Bounds along a uniform stretch of LiHe₂⁵⁺ (line)

Two electrons move in the continuum around fixed nuclei: Li, He(1) and He(2) lie on a line in that order, with spacing R. In atomic units Ĥ = h₁ + h₂ + 1/r₁₂ + 13/R, with h = −∇²/2 − 3/r_Li − 2/r_He(1) − 2/r_He(2), and the last term of Ĥ is the Coulomb energy among the centres. A third electron is also added, with its own h and repulsions. The point group is C∞v, of whose rotations about the z axis only multiples of 45° are used to sort the states. Enclose the lowest singlet, triplet, doublet and quartet at R = 0.6, 1 and 2, and the two-electron levels between those sizes.

Bounds are rounded outwards (lower ones down, upper ones up), with a²L rounded down and the tangents' coefficients up. Gaps come from the printed numbers.

Certified lower bounds on the lowest few levels of h are:

R | 1σ | 2σ | 3σ | 1π
0.6 | −10.245 | −7.155 | −4.042 | −4.552
1 | −7.825 | −6.193 | −4.366 | −3.749
2 | −6.016 | −4.498 | −3.730 | −2.672

The electrons' repulsion is positive, so filling those levels gives a lower bound, called bare. Bazley's bound restores part of the repulsion, by the Cauchy–Schwarz inequality 1/r₁₂ ≥ (Q r₁₂ Q)⁻¹ on a set Q of orbital pairs. Correlated Gaussians give the upper bound. If that lies below Bazley's bound ρ on the next level of the same symmetry (or a later one, if several are treated together), their residual, weighted by the inverse kinetic energy, gives a third lower bound (Temple and Lehmann). The lowest singlet has no node and so is totally symmetric, while for other spins the lower bounds are taken over every symmetry and Gaussians are tried in the likeliest. The leading configurations' weights are uncertified. These first tables omit the Coulomb energy among the centres, and give in brackets the gap to the upper bound as a share of the trial function's mean electron repulsion W.

R | lowest singlet found | W | bare | Bazley | ρ | best enclosure
0.6 | ¹Σ⁺ (1σ)² 98% | 1.643 | −20.490 | −18.839 (6.7%) | −15.844 | [−18.7291223, −18.7290749] (0.0029%)
1 | ¹Σ⁺ (1σ)² 93%, 1σ 2σ 5% | 1.259 | −15.650 | −14.291 (6.4%) | −12.831 | [−14.211129, −14.211007] (0.0097%)
2 | ¹Σ⁺ (1σ)² 83%, 1σ 2σ 14% | 1.341 | −12.032 | −10.524 (10%) | −9.976 | [−10.386253, −10.386112] (0.011%)

R | lowest triplet found | W | bare | Bazley | ρ | best enclosure
0.6 | ³Σ⁺ 1σ 2σ over 99% | 1.012 | −17.400 | −16.378 (2.2%) | −13.452 | [−16.355364, −16.355262] (0.010%)
1 | ³Σ⁺ 1σ 2σ 98% | 0.736 | −14.018 | −13.263 (2.5%) | −11.47 | [−13.2450218, −13.2449327] (0.012%)
2 | ³Σ⁺ 1σ 2σ 98% | 0.470 | −10.514 | −10.031 (1.7%) | −9.454 | [−10.023368, −10.023221] (0.031%)

R | lowest doublet found | W | bare | Bazley | ρ | best enclosure
0.6 | ²Σ⁺ | 3.874 | −27.645 | −23.717 (5.1%) | −21.235 | [−23.5337, −23.5202] (0.35%)
1 | ²Σ⁺ | 2.947 | −21.843 | −18.764 (4.9%) | −17.473 | [−18.6460, −18.6203] (0.87%)
2 | ²Σ⁺ | 2.372 | −16.530 | −14.053 (7.3%) | −13.626 | [−13.9293, −13.8799] (2.1%)

R | lowest quartet found | W | bare | Bazley | ρ | best enclosure
0.6 | ⁴Π | 2.684 | −21.952 | −19.162 (2.2%) | −17.884 | [−19.162, −19.1029] (2.2%)
1 | ⁴Σ⁺ | 2.181 | −18.384 | −16.172 (2.2%) | −15.124 | [−16.1432, −16.1241] (0.88%)
2 | ⁴Σ⁺ | 1.261 | −14.244 | −12.982 (1.8%) | −11.507 | [−12.96242, −12.95900] (0.27%)

The other symmetries are above −18.858 at R = 0.6 and above −15.576 at 1, so ⁴Π and ⁴Σ⁺ cross between those sizes.

R | triplet − singlet with Bazley's bounds | with the best
0.6 | [2.3510749, 2.483738] | [2.3737109, 2.3738603]
1 | [0.948007, 1.0460673] | [0.9659852, 0.9661963]
2 | [0.355112, 0.500779] | [0.362744, 0.363032]

Scaling lengths by R turns R²Ĥ into a kinetic energy plus R times a fixed potential, so for the total energy R²E is concave. At each size a, adding the centres' unrounded energy gives totals L ≤ E ≤ U. Chords of a²L bound R²E from below, and the trial function, of kinetic energy T, gives the tangent a²T + a(U − T)R from above. U is raised by 0.0001, which covers the rounding of T for R ≥ a/2.

a | singlet [L, U] | T | a²L | tangent | halfway to the next size
0.6 | [2.9375, 2.9377] | 8.6945 | 1.0575 | 3.1301 − 3.4540R | E(0.8) ∈ [−0.13, 0.58]
1 | [−1.2112, −1.2109] | 6.7022 | −1.2112 | 6.7022 − 7.9131R | E(1.5) ∈ [−3.8, −2.2]
2 | [−3.8863, −3.8860] | 6.8087 | −15.5452 | 27.2348 − 21.3894R | —

a | triplet [L, U] | T | a²L | tangent | halfway to the next size
0.6 | [5.3113, 5.3116] | 10.1284 | 1.9120 | 3.6463 − 2.8900R | E(0.8) ∈ [1.30, 2.06]
1 | [−0.2451, −0.2448] | 7.5475 | −0.2451 | 7.5475 − 7.7923R | E(1.5) ∈ [−3.2, −1.8]
2 | [−3.5234, −3.5231] | 6.4915 | −14.0936 | 25.9660 − 20.0292R | —